Ground state of a quantum graph with two independent loops and four Dirichlet ends

The wires are AC, AD, CF, DE, EF, FG, BO, CO, DO, EO of length 1; AB, BG, GH of length 2. On each, the Hamiltonian is −d²/dx². At an end marked O, ψ = 0. At the vertices A to H, ψ is continuous and its outgoing slopes add up to zero. Bound the lowest level λ₁.

Bounds are rounded outwards (lower ones down, upper ones up), and the tabulated energies are rounded up. Gaps come from the printed bounds.

The total length is 16, and cutting GH would isolate a part from O, so rearrangement onto an interval with one free end gives λ₁ ≥ π²/1024 ≥ 0.00963.

The torsion function w solves −w″ = 1. Its vertex values, named after the vertices, obey Σ(own − neighbour's)/ℓ = Σℓ/2, summed over a vertex's wires, of lengths ℓ:

5A − B − 2C − 2D = 4
−A + 4B − G = 5
−2A + 6C − 2F = 3
−2A + 6D − 2E = 3
−2D + 6E − 2F = 3
−2C − 2E + 6F − 2G = 3
−B − 2F + 4G − H = 5
−G + H = 2

So (A, B, C, D, E, F, G, H) = (2589, 2483, 2208, 1815, 1950, 3129, 4323, 5531)/604.

wire | ℓ | w, with x from the first end | maximum | ∫w | ∫w²
AB | 2 | 2589/604 + 551x/604 − x²/2 | 4.703 at x = 551/604 | 9.064 | 41.13
AC | 1 | 2589/604 − 79x/604 − x²/2 | 4.286 at A | 4.054 | 16.47
AD | 1 | 2589/604 − 118x/151 − x²/2 | 4.286 at A | 3.729 | 14.04
BG | 2 | 2483/604 + 381x/151 − x²/2 | 7.157 at G | 11.935 | 72.81
CF | 1 | 552/151 + 1223x/604 − x²/2 | 5.180 at F | 4.501 | 20.46
DE | 1 | 1815/604 + 437x/604 − x²/2 | 3.267 at x = 437/604 | 3.200 | 10.25
EF | 1 | 975/302 + 1481x/604 − x²/2 | 5.180 at F | 4.288 | 18.70
FG | 1 | 3129/604 + 374x/151 − x²/2 | 7.157 at G | 6.252 | 39.42
GH | 2 | 4323/604 + 2x − x²/2 | 9.157 at H | 16.981 | 144.89
BO | 1 | 2483/604 − 2181x/604 − x²/2 | 4.111 at B | 2.139 | 5.98
CO | 1 | 552/151 − 953x/302 − x²/2 | 3.656 at C | 1.911 | 4.77
DO | 1 | 1815/604 − 1513x/604 − x²/2 | 3.005 at D | 1.586 | 3.27
EO | 1 | 975/302 − 412x/151 − x²/2 | 3.228 at E | 1.698 | 3.75

For a positive function, the least value of −w″/w is a lower bound (Barta), so λ₁ ≥ 1/max w ≥ 0.1092. As a trial state, w gives λ₁ ≤ ∫w/∫w² ≈ 71.34/395.9, at most 0.1802.

Grounding one more vertex (ψ = 0 there) gives a lowest level of at most λ₂. The new torsion function peaks at 7.673 for A, 6.949 for B, 7.396 for C, 8.221 for D, 7.669 for E, 5.233 for F, 2.973 for G and 4.025 for H. With G grounded it has A = 59/21, B = 41/21, C = 85/42, D = 85/42, E = 37/21, F = 37/21, H = 2 and peaks on AB, so Barta gives λ₂ ≥ 0.336.

With more digits, the energy of w is 71.338/395.95 ≈ 0.18017, and its variance is 16/395.95 − 0.18017² ≈ 0.00795. Temple's bound is 0.18017 − 0.00795/(0.336 − 0.18017), so λ₁ ≥ 0.1291, above Barta's 0.1092. Each further step solves −v″ = w and replaces w by v. The table gives its energy and variance, and Temple's bound both with λ₂ ≥ 0.336 and with λ₂ ≥ 0.508, which an exact count of levels proves.

step | upper | variance | lower, with 0.336 | with 0.508 | smaller gap/upper | time so far
1 | 0.1802 | 0.00795 | 0.1291 | 0.1559 | 13% | <1 ms
2 | 0.16937 | 0.000438 | 0.1667 | 0.1680 | 0.81% | 2 ms
3 | 0.16824 | 4.7×10⁻⁵ | 0.16795 | 0.16810 | 0.083% | 4 ms
4 | 0.1681164 | 5.12×10⁻⁶ | 0.168085 | 0.168101 | 0.0092% | 6 ms